The order of the low levels of Be₂H⁷⁺ (line with spacings R and 2R, R = 0.8 bohr)

Two electrons move in the continuum around fixed nuclei: Be(1), Be(2) and H lie on a line in that order, with spacings R and 2R, where R = 0.8. In atomic units Ĥ = h₁ + h₂ + 1/r₁₂, with h = −∇²/2 − 4/r_Be(1) − 4/r_Be(2) − 1/r_H. Energies omit the nuclear repulsion, 16/0.8 + 4/1.6 + 4/2.4 ≈ 24.167. The point group is C∞v, of whose rotations about the z axis only multiples of 45° are used to sort the states. Levels are numbered 1¹Σ⁺, 2¹Σ⁺, … in each sector. How much of their order can be proved?

Bounds are rounded outwards (lower ones down, upper ones up). Gaps come from the printed numbers.

The states of h below −1.9 are counted by the eigenvalues above 1 of its Birman–Schwinger kernel. Expanding that in 1950 Sturmians, with a bound on the rest, shows that eigenvalue number 31 is at most 0.979, so there are only 30: 10×σ + 6×π + 3×δ + φ. Gaussian orbitals |i⟩ approximate those, and 3×σ + 2×π more allow for correlation. Bounds on their residuals prove h ≥ Σ eᵢ|i⟩⟨i| − 1.9(1 − P), where P projects on all 37. These are the main ones used below, with their radius about the centre of charge, their mean inverse distance from each kind of centre (which shows where they sit) and their e:

orbital | √⟨r²⟩ | ⟨1/r_Be(1)⟩ | ⟨1/r_Be(2)⟩ | ⟨1/r_H⟩ | e
1σ | 0.542 | 2.60 | 2.79 | 0.52 | −14.654
2σ | 0.647 | 2.90 | 2.72 | 0.52 | −11.770
1π | 0.932 | 1.26 | 1.30 | 0.49 | −6.551
3σ | 1.28 | 0.87 | 1.16 | 0.74 | −5.600
4σ | 1.3 | 1.15 | 1.00 | 0.75 | −4.900
5σ | 1.5 | 1.12 | 1.03 | 0.45 | −4.528

Without repulsion a configuration has its bare energy, the sum of its e. A state with an electron outside P is only known to lie above −14.654 − 1.9 = −16.554, a ceiling on every bound from these orbitals. Bazley's projection restores part of the repulsion: by Cauchy–Schwarz, 1/r₁₂ is at least the operator that is (Q r₁₂ Q)⁻¹ on a set Q of configurations and 0 elsewhere, so that replacement lowers every level. Here Q holds all 1369 products, and the true Ĥ in the same space gives upper bounds (46 s). Each gap is relative to the level's distance below the one-electron ion at −14.647.

level | leading configuration (uncertified) | its bare energy | lower | upper | gap
1¹Σ⁺ | (1σ)² 98% | −14.654 − 14.654 = −29.308 | −27.486 | −27.367 | 0.94%
1³Σ⁺ | 1σ 2σ over 99% | −14.654 − 11.770 = −26.424 | −25.221 | −25.187 | 0.32%
2¹Σ⁺ | 1σ 2σ 98% | −14.654 − 11.770 = −26.424 | −24.155 | −23.891 | 2.9%
3¹Σ⁺ | (2σ)² 96% | −11.770 − 11.770 = −23.540 | −21.801 | −21.606 | 2.8%
1³Π | 1σ 1π 99% | −14.654 − 6.551 = −21.205 | −20.115 | −20.081 | 0.63%
1¹Π | 1σ 1π 98% | −14.654 − 6.551 = −21.205 | −19.959 | −19.877 | 1.6%
2³Σ⁺ | 1σ 3σ 98% | −14.654 − 5.600 = −20.254 | −19.422 | −19.402 | 0.42%
4¹Σ⁺ | 1σ 3σ 96% | −14.654 − 5.600 = −20.254 | −19.327 | −19.275 | 1.1%
3³Σ⁺ | 1σ 4σ 90% | −14.654 − 4.900 = −19.554 | −18.732 | −18.700 | 0.79%
5¹Σ⁺ | 1σ 4σ 86% | −14.654 − 4.900 = −19.554 | −18.682 | −18.620 | 1.6%
4³Σ⁺ | 1σ 5σ 89% | −14.654 − 4.528 = −19.182 | −18.326 | −18.281 | 1.2%

The same calculation puts every other level at −18.257 or above, so exactly 5·1 + 1·2 + 4·3 + 1·6 = 25 states lie lower, counting each level's spin and spatial degeneracy. The proved order is 1¹Σ⁺ < 1³Σ⁺ < 2¹Σ⁺ < 3¹Σ⁺ < 1³Π < 1¹Π < 2³Σ⁺ < 4¹Σ⁺ < 3³Σ⁺ < 5¹Σ⁺ < 4³Σ⁺.

Separate Temple–Lehmann bounds with correlated Gaussians narrow 1¹Σ⁺ to [−27.373579, −27.3735418], 1³Σ⁺ to [−25.1886099, −25.1885744], 2¹Σ⁺ to [−23.908431, −23.908341], 3¹Σ⁺ to [−21.61936, −21.61910] and 1³Π to [−20.08513, −20.08404].

Where one configuration makes up at least half of both a triplet and a singlet of the same symmetry, the best of these enclosures test Hund's rule. The means are those of the pure configuration in each spin:

configuration | levels | ⟨r₁₂⟩ | ⟨1/r₁₂⟩ | singlet − triplet | lower level
1σ 2σ | 1³Σ⁺, 2¹Σ⁺ | 0.907, 0.514 | 1.24, 2.64 | [1.2801434, 1.2802689] | triplet
1σ 1π | 1³Π, 1¹Π | 1.02, 0.916 | 1.15, 1.41 | [0.12504, 0.20813] | triplet
1σ 3σ | 2³Σ⁺, 4¹Σ⁺ | 1.34, 1.31 | 0.879, 1.04 | [0.075, 0.147] | triplet
1σ 4σ | 3³Σ⁺, 5¹Σ⁺ | 1.32, 1.30 | 0.918, 1.03 | [0.018, 0.112] | triplet